Lattice gas on the square bilayer, with V₁, V₁′, V₂, W₁ and W₂

The infinite square bilayer consists of the integer points (x, y, z) with z = 0 or 1, with metric R² = x² + y² + z². Each site has an occupation n = 0 or 1, and H = Σ V nᵢnⱼ + Σ W nᵢnⱼnₖ, counting each pair once, with couplings labelled by symmetry class. W₁ acts on every image of the right triangle (0,0,0), (1,0,0), (0,0,1) (4 per site). W₂ acts on every image of the right triangle (0,0,0), (1,0,0), (0,1,0) (4 per site).

class | R² | example | pairs per site
1 | 1 | (0,0,0) to (1,0,0), Δz = 0 | 2
1′ | 1 | (0,0,0) to (0,0,1), Δz = ±1 | 1/2
2 | 2 | (0,0,0) to (1,0,1), Δz = ±1 | 2

Bound the least energy per site E₀ at each density θ from 0 to 1, for (V₁, V₁′, V₂, W₁, W₂) = (12, 6, 12, 2, −3), (3, 1, 1, −1, 1), (6, 5, 1, 2, −1), (4, 2, −3, 2, 2) and (3, −2, 3, 1, 1).

With spatial averages θ = ⟨n⟩, P = ⟨nᵢnⱼ⟩ and T = ⟨nᵢnⱼnₖ⟩, the energy per site is E = 2V₁P₁ + (1/2)V₁′P₁′ + 2V₂P₂ + 4W₁T₁ + 4W₂T₂. An inequality that holds in every state of a small cluster can be averaged over all the cluster's symmetry images. That makes it a linear constraint on these moments in any configuration, periodic or not. Below, a, b, c, … are the values on a cluster's sites, in order, and brackets give the classes of their pairs. Coexisting domains of two structures attain the chord between their points (θ, E). Kanamori's method proves a chord to be E₀ by writing E minus the chord as a sum of nonnegative terms.

For (12, 6, 12, 2, −3), E = 24P₁ + 3P₁′ + 24P₂ + 8T₁ − 12T₂. A search of periodic cells suggests these structures, with moments (θ, P₁, P₁′, P₂, T₁, T₂):
I: the empty lattice; (0, 0, 0, 0, 0, 0); E = 0
II: particles only at (0,0,0), with periods (1,1,0), (1,−1,0) (4-site cell); (1/4, 0, 0, 0, 0, 0); E = 0
III: particles only where x + y ≡ 0 mod 2 (4-site cell); (1/2, 0, 1/2, 0, 0, 0); E = 3/2
IV: vacancies only at (0,0,1), with periods (1,1,0), (1,−1,0) (4-site cell); (3/4, 1/2, 1/2, 1/2, 1/4, 1/2); E = 43/2
V: the full lattice; (1, 1, 1, 1, 1, 1); E = 47

On the right triangle a (0,0,0), b (1,0,0), c (0,1,0) [ab, ac in class 1; abc in T₂], ⟨ab(1−c) + ac(1−b)⟩ = 2P₁ − 2T₂, so L₁ = P₁ − T₂ ≥ 0.
Chord I–II is exact, as E = 12L₁ + 12P₁ + 3P₁′ + 24P₂ + 8T₁ ≥ 0.
On the square a (0,0,0), b (1,0,0), c (0,0,1), d (1,0,1) [ab, cd in class 1; ac, bd in 1′; ad, bc in 2], the integer N = a+b+c+d has ⟨N⟩ = 4θ and ⟨N²⟩ = 4θ + 4P₁ + 4P₁′ + 4P₂, so (N−1)(N−2) ≥ 0 gives L₂ = 1 − 4θ + 2P₁ + 2P₁′ + 2P₂ ≥ 0.
Chord II–III is exact, as E − (6θ − 3/2) = 12L₁ + (3/2)L₂ + 9P₁ + 21P₂ + 8T₁ ≥ 0.
On (0,0,0), (1,0,1) [in class 2], L₃ = ⟨(1−a)(1−b)⟩ = 1 − 2θ + P₂ ≥ 0.
On (0,0,0), (1,0,0) [in class 1], L₄ = ⟨(1−a)(1−b)⟩ = 1 − 2θ + P₁ ≥ 0.
On (0,0,0), (1,0,0), (0,0,1) [ac in 1′; bc in 2; abc in T₁], L₅ = ⟨c(1−a)(1−b)⟩ = θ − P₁′ − P₂ + T₁ ≥ 0.
On the sites of L₂, N = a+b+c+d has ⟨N⟩ = 4θ and ⟨N²⟩ = 4θ + 4P₁ + 4P₁′ + 4P₂, so (N−2)(N−3) ≥ 0 gives L₆ = 3 − 8θ + 2P₁ + 2P₁′ + 2P₂ ≥ 0.
Chord III–IV is exact, as E − (80θ − 77/2) = 12L₁ + 21L₃ + L₄ + 8L₅ + (11/2)L₆ ≥ 0.
On (0,0,0), (0,0,1) [in class 1′], L₇ = ⟨(1−a)(1−b)⟩ = 1 − 2θ + P₁′ ≥ 0.
Chord IV–V is exact, as E − (102θ − 55) = 12L₁ + 32L₃ + 12L₄ + 8L₅ + 11L₇ ≥ 0.

So at chemical potential μ the ground state has θ = 1/4 for 0 < μ < 6, θ = 1/2 for 6 < μ < 80 and θ = 3/4 for 80 < μ < 102. A linear program at fixed θ also bounds E₀, starting from the range that the one-site moment leaves each term alone (Fréchet's inequalities). The table gives its bound at the θ of II, III and IV as larger clusters are admitted, and the worst gap there, relative to the 43/4 by which III beats a random arrangement with the same θ, which has E = 49/4.

θ | 1/4 | 1/2 | 3/4 | gap
each term alone (Fréchet) | −3 | −6 | 37/2 | 70%
plus L on ≤ 3 sites | 0 | 0 | 43/2 | 14%
plus L on ≤ 4 sites | 0 | 3/2 | 43/2 | 0

For (3, 1, 1, −1, 1), E = 6P₁ + (1/2)P₁′ + 2P₂ − 4T₁ + 4T₂. The candidates are:
I: θ = 0, E = 0
II: θ = 1/4, E = 0
III: θ = 1/2, E = 1/4
VI: vacancies only at (0,0,0), (0,0,1), with periods (2,0,0), (0,2,0) (8-site cell); (3/4, 1/2, 3/4, 1/2, 1/2, 1/4); E = 27/8
V: θ = 1, E = 17/2

On (0,0,0), (1,0,0), (0,0,1) [ab in class 1; abc in T₁], L₈ = ⟨ab(1−c)⟩ = P₁ − T₁ ≥ 0.
Chord I–II is exact, as E = 4L₈ + 2P₁ + (1/2)P₁′ + 2P₂ + 4T₂ ≥ 0.
Chord II–III is exact, as E − (θ − 1/4) = (1/4)L₂ + 4L₈ + (3/2)P₁ + (3/2)P₂ + 4T₂ ≥ 0.
On (0,0,0), (1,0,0), (0,0,1) [ab in 1; ac in 1′; bc in 2; abc in T₁], L₉ = ⟨(1−a)(1−b)(1−c)⟩ = 1 − 3θ + P₁ + P₁′ + P₂ − T₁ ≥ 0.
On the square a (0,0,0), b (1,0,0), c (0,1,0), d (1,1,0), add these lines, whose means follow the arrows:
  −(a + b + c + d) → −4θ
  abc + abd + acd + bcd → 4T₂
Over 2⁴ states the least sum is −2, so L₁₀ = 1 − 2θ + 2T₂ ≥ 0.
Chord III–VI is exact, as E − ((25/2)θ − 6) = (3/2)L₃ + 2L₄ + (7/2)L₈ + (1/2)L₉ + 2L₁₀ ≥ 0.
On the sites of L₁, L₁₁ = ⟨a(1−b)(1−c)⟩ = θ − 2P₁ + T₂ ≥ 0.
Chord VI–V is exact, as E − ((41/2)θ − 12) = (3/2)L₃ + 10L₄ + (7/2)L₈ + (1/2)L₉ + 4L₁₁ ≥ 0.
So θ = 1/4 for 0 < μ < 1, θ = 1/2 for 1 < μ < 25/2 and θ = 3/4 for 25/2 < μ < 41/2. At θ = 1/2 the linear program's bound, with Fréchet's inequalities always kept, drops from 1/4 to −3/4 without L₈. No other single L matters there.

For (6, 5, 1, 2, −1), E = 12P₁ + (5/2)P₁′ + 2P₂ + 8T₁ − 4T₂. The candidates are:
I: θ = 0, E = 0
II: θ = 1/4, E = 0
VII: particles only where x + y + z ≡ 0 mod 2 (4-site cell); (1/2, 0, 0, 1/2, 0, 0); E = 1
IV: θ = 3/4, E = 33/4
V: θ = 1, E = 41/2

Chord I–II is exact, as E = 4L₁ + 8P₁ + (5/2)P₁′ + 2P₂ + 8T₁ ≥ 0.
Chord II–VII is exact, as E − (4θ − 1) = 4L₁ + L₂ + 6P₁ + (1/2)P₁′ + 8T₁ ≥ 0.
On the square a (0,0,0), b (1,0,0), c (0,0,1), d (1,0,1), add:
  a + b + c + d → 4θ
  −2(ab + cd) → −4P₁
  −2(ac + bd) → −4P₁′
  −2(ad + bc) → −4P₂
  3(abc + abd + acd + bcd) → 12T₁
Over 2⁴ states the least sum is 0, so L₁₂ = θ − P₁ − P₁′ − P₂ + 3T₁ ≥ 0.
Chord VII–IV is exact, as E − (29θ − 27/2) = 4L₁ + 6L₅ + (13/3)L₆ + (1/2)L₇ + (2/3)L₁₂ ≥ 0.
Chord IV–V is exact, as E − (49θ − 57/2) = 4L₁ + 10L₃ + 8L₄ + 8L₅ + (21/2)L₇ ≥ 0.
So θ = 1/4 for 0 < μ < 4, θ = 1/2 for 4 < μ < 29 and θ = 3/4 for 29 < μ < 49. At θ = 1/2 the linear program's bound drops from 1 to −1 without L₁. No other single L matters there.

For (4, 2, −3, 2, 2), E = 8P₁ + P₁′ − 6P₂ + 8T₁ + 8T₂. The candidates are:
I: θ = 0, E = 0
VII: θ = 1/2, E = −3
VIII: vacancies only at (0,0,0), (1,1,1), with periods (2,0,0), (0,2,0) (8-site cell); (3/4, 1/2, 1/2, 1/2, 1/4, 1/4); E = 11/2
V: θ = 1, E = 19

Chord I–VII is exact, as E + 6θ = 6L₅ + 8P₁ + 7P₁′ + 2T₁ + 8T₂ ≥ 0.
Chord VII–VIII is exact, as E − (34θ − 20) = 9L₄ + 5L₅ + 7L₇ + 4L₁₀ + L₁₂ ≥ 0.
Chord VIII–V is exact, as E − (54θ − 35) = 2L₃ + 24L₄ + 8L₅ + 9L₇ + 8L₁₁ ≥ 0.
So θ = 1/2 for −6 < μ < 34 and θ = 3/4 for 34 < μ < 54.

For (3, −2, 3, 1, 1), E = 6P₁ − P₁′ + 6P₂ + 4T₁ + 4T₂. The candidates are:
I: θ = 0, E = 0
III: θ = 1/2, E = −1/2
VIII: θ = 3/4, E = 15/2
V: θ = 1, E = 19

Chord I–III is exact, as E + θ = L₅ + 6P₁ + 7P₂ + 3T₁ + 4T₂ ≥ 0.
Chord III–VIII is exact, as E − (32θ − 33/2) = 7L₃ + 7L₄ + (1/6)L₆ + 2L₁₀ + (4/3)L₁₂ ≥ 0.
Chord VIII–V is exact, as E − (46θ − 27) = 10L₃ + 14L₄ + 4L₅ + 3L₇ + 4L₁₁ ≥ 0.
So θ = 1/2 for −1 < μ < 32 and θ = 3/4 for 32 < μ < 46.

The searches whose results were kept took 0.06 s, with candidate clusters and inequalities already listed.